Temple and Lehmann bounds for a sum of two powers in two dimensions, |m| = 1

In the continuum in two dimensions, H = −∇² + V(r) (ħ = 1, mass ½), with V(r) = r^(3/2) + 15√r. Bound the lowest level E with |m| = 1, using N-term polynomials in r times r^(3/2) e^(−2r) or in r² times r^(3/2) e^(−r²) as reduced radial functions. Errors are relative to the kinetic energy.

Bounds are rounded outwards (lower ones down, upper ones up), and Temple's parameter ρ is rounded down. Errors and the gap come from the printed numbers.

Temple's bound, E ≥ ⟨H⟩ − σ²/(ρ − ⟨H⟩) with σ² = ⟨H²⟩ − ⟨H⟩², follows from (H − E)(H − ρ) ≥ 0. It needs a ρ above ⟨H⟩ and no higher than the rest of this sector's spectrum. Interval arithmetic shows V + 0.75/r² ≥ 32.482 + 0.12797804/sinh²(0.53r) − 21.83123901 sech²(0.53r). That Pöschl–Teller potential, a constant plus α²s(s − 1)/sinh²(αr) − α²b(b + 1) sech²(αr) with α = 0.53, s = 1.34 and b = 8.33, adds −α²(b − s − 2n)² to that constant for n nodes. It therefore has its second level at 32.482 − (0.53·4.99)² ≈ 25.488, so take ρ = 25.4. For reference, node counting gives 19.1823816 < E < 19.1823817, with a kinetic energy near 4.21. The tables give the N-term Ritz upper bound, that state's variance and Temple bound, and Lehmann's lower bound. Brackets give errors from the middle of the node count's interval.

For u = r^(3/2) e^(−2r), Hu/u = 6/r − 4 + 15√r + r^(3/2). ⟨1/r⟩ = 4/3 ≈ 1.33333333, ⟨√r⟩ = 35√π/64 ≈ 0.969310700 and ⟨r^(3/2)⟩ = 315√π/512 ≈ 1.09047454, so ⟨H⟩ ≈ 19.63014. The square is 36/r² − 48/r + 180/√r + 16 − 108√r + 225r − 8r^(3/2) + 30r² + r³, so ⟨H²⟩ ≈ 96.0000 − 64.0000 + 199.4011 + 16.0000 − 104.6856 + 225.0000 − 8.7238 + 37.5000 + 1.8750 ≈ 398.367 and σ² ≈ 13.025. Temple subtracts 13.025/5.7699 ≈ 2.257.
With u normalized and ru added, the matrices of 1, H and H² are S ≈ [[1, 1], [1, 1.25]], H ≈ [[19.6301, 19.8565], [19.8565, 26.9276]] and G ≈ [[398.367, 395.253], [395.253, 598.804]]. From the unrounded entries, Ritz's equation is λ² − 47.0088λ + 537.241 ≈ 0. Lehmann's bound, the best Temple bound in the span, is the root below ρ of det(G − ρH − λ(H − ρS)), here λ² − 80.8439λ + 1159.04 ≈ 0.
N | Ritz | its σ² | its Temple bound | Lehmann
1 | 19.64 (11%) | 13.02 | 17.37 (43%) | 17.37 (43%)
2 | 19.61 (10%) | 16.23 | 16.80 (57%) | 18.62 (13%)
3 | 19.31 (3.0%) | 3.05 | 18.80 (9.1%) | 19.129 (1.3%)
4 | 19.194 (0.28%) | 0.475 | 19.117 (1.6%) | 19.157 (0.60%)
6 | 19.1866 (0.10%) | 0.333 | 19.133 (1.2%) | 19.1738 (0.20%)
8 | 19.182465 (0.0020%) | 0.0104 | 19.1807 (0.040%) | 19.18173 (0.015%)
At N = 8 (0.1 s), the Ritz state's innermost 1% of probability carries 71% of σ², and its outermost 1% carries 15%. The node count's ρ = 25.76 would take Lehmann's bound to 19.18215 (0.0055%).

For u = r^(3/2) e^(−r²), Hu/u = 8 + 15√r + r^(3/2) − 4r². ⟨√r⟩ ≈ 0.952738, ⟨r^(3/2)⟩ ≈ 0.956336 and ⟨r²⟩ = 1, so ⟨H⟩ ≈ 19.24741. The square is 64 + 240√r + 225r + 16r^(3/2) − 34r² − 120r^(5/2) + r³ − 8r^(7/2) + 16r⁴, so ⟨H²⟩ ≈ 64.0000 + 228.6572 + 211.4968 + 15.3014 − 34.0000 − 128.6197 + 1.1750 − 10.5197 + 24.0000 ≈ 371.491 and σ² ≈ 1.028. Temple subtracts 1.028/6.153 ≈ 0.1671.
Adding r²u gives S ≈ [[1, 1], [1, 1.5]], H ≈ [[19.2474, 19.3924], [19.3924, 32.5914]] and G ≈ [[371.491, 378.135], [378.135, 726.937]]. From the unrounded entries, Ritz's equation is λ² − 45.35540λ + 502.4690 ≈ 0. Lehmann's is λ² − 48.91113λ + 569.1982 ≈ 0.
N | Ritz | its σ² | its Temple bound | Lehmann
1 | 19.248 (1.6%) | 1.03 | 19.08 (2.4%) | 19.08 (2.4%)
2 | 19.242 (1.4%) | 0.982 | 19.08 (2.4%) | 19.08 (2.4%)
3 | 19.1924 (0.24%) | 0.307 | 19.142 (0.96%) | 19.153 (0.70%)
4 | 19.1879 (0.13%) | 0.204 | 19.155 (0.65%) | 19.157 (0.60%)
6 | 19.1837 (0.031%) | 0.0747 | 19.171 (0.27%) | 19.172 (0.25%)
8 | 19.18284 (0.011%) | 0.0359 | 19.1770 (0.13%) | 19.1772 (0.12%)
At N = 8 (0.1 s), the Ritz state's innermost 1% of probability carries 50% of σ², and its outermost 1% carries 8%.

With ρ = 25.4, the tables give at best 19.18173 ≤ E ≤ 19.182465, a gap of 0.017%.